Magnetization steps of spins 1/2 on a ring of 4 diamonds

All 12 sites have spin s = 1/2. H = Σ J Sᵢ·Sⱼ over 20 bonds:
J = 2 on 2–3, 5–6, 8–9, 11–12
J = 1 on 1–2, 1–3, 1–11, 1–12, 2–4, 3–4, 4–5, 4–6, 5–7, 6–7, 7–8, 7–9, 8–10, 9–10, 10–11, 10–12
Bound the lowest energy E(S) of each total spin. With M the total Sᶻ, which M are provably the ground state's in H − hM?

Bounds on E(S) are rounded outwards (lower ones down, upper ones up). Gaps, steps and percentages come from the printed numbers.

The polarized state has E(6) = 16×0.25 + 4×0.5 = 6. A magnon Σ uᵢS⁻ᵢ lowers this by ε if εuᵢ = Σⱼ J sⱼ(uᵢ − uⱼ). Here Σⱼ J sⱼ is 2 on every site, which leads to ε(ε − 1)(ε − 2)(ε − 3)⁵(ε² − 3ε + 1)² = 0. The largest ε is 3 (5-fold). Magnons are bosons whose hard cores and SᶻSᶻ repulsion (J > 0) only raise the energy, so E(6 − k) ≥ 6 − 3k, and ε is the saturation field. A mode with this ε has u = 1 on {2} and −1 on {3}, and 0 elsewhere. Others live on {5,6}, {8,9} and {11,12}. No bond joins these sets, so the bound is attained for k ≤ 4, and M jumps by at least 4 at h = 3.

For S = 3, split H − 3M into solvable pieces and their symmetry images, whose minima add up to a lower bound. S(A) sums the spins on the sites A. M′ is a piece's own M:
  0.5 S(1,2,3)² − 1.5M′ is least at spin 1/2: 0.5×0.75 − 1.5×(1/2) = −0.375 [8 images]
Bonds in several pieces get their full J: 2×1 = 2 on 2–3 (and bonds equivalent by symmetry). The pieces' fields total 2×1.5 = 3 on every site. Subtract the squares' s(s+1) terms, 9. The sum is −8×0.375 − 9 = −12, so at M = S, E(S) ≥ −12 + 3S.

A moment bound minimizes ⟨H⟩ requiring only ⟨O†O⟩ ≥ 0 for spin polynomials O of a given degree (at degree 3, scalars and vectors on connected sites), and that S² acts as S(S+1) in the moments used. From degree 2 it also uses two facts about a sector's lowest state: ⟨[H, Sᵢ·Sⱼ×Sₖ]⟩ = 0, and ⟨[O, [H, O]]⟩ ≥ 0 for O = Σ c Sᵢ·Sⱼ. At S = 3 the sizes are 7 (<0.1 s), 70 (0.1 s) and 145 (0.2 s) moments. Certified bounds on E(S), with the pieces retuned for each S:
S | multiplets | magnons ≥ | pieces ≥ | degree 1 ≥ | degree 2 ≥ | degree 3 ≥ | trial ≤
5 | 11 | 3.000 | 3.000 | −1.501 | 2.718 | 2.956 | 3.000
4 | 54 | 0.000 | 0.000 | −4.001 | −0.319 | −0.055 | 0.000
3 | 154 | −3.000 | −3.000 | −6.001 | −3.121 | −3.005 | −3.000
2 | 275 | −6.000 | −6.000 | −7.501 | −6.001 | −6.001 | −6.000
1 | 297 | −9.000 | −6.000 | −8.501 | −6.001 | −6.001 | −5.999
0 | 132 | −12.000 | −6.000 | −9.001 | −6.001 | −6.001 | −5.999

Relative to the spectrum's width, about 6 + 6 = 12, the worst gaps to the trial energies are 50% for magnons (at S = 0), mere rounding for pieces, 38% for degree 1 (at S = 5), 2.7% for degree 2 (at S = 4) and 0.46% for degree 3 (at S = 4).

M = S is lowest wherever its trial energy − hS is below the lower bound − hS′ of every other spin S′. That proves these steps below saturation:
  M = 2 between h = −6 + 6 = 0 and −3 + 6 = 3
This, at 1/3 of the full M, spans 100% of the saturation field. The table leaves M = 0 and 1 undecided.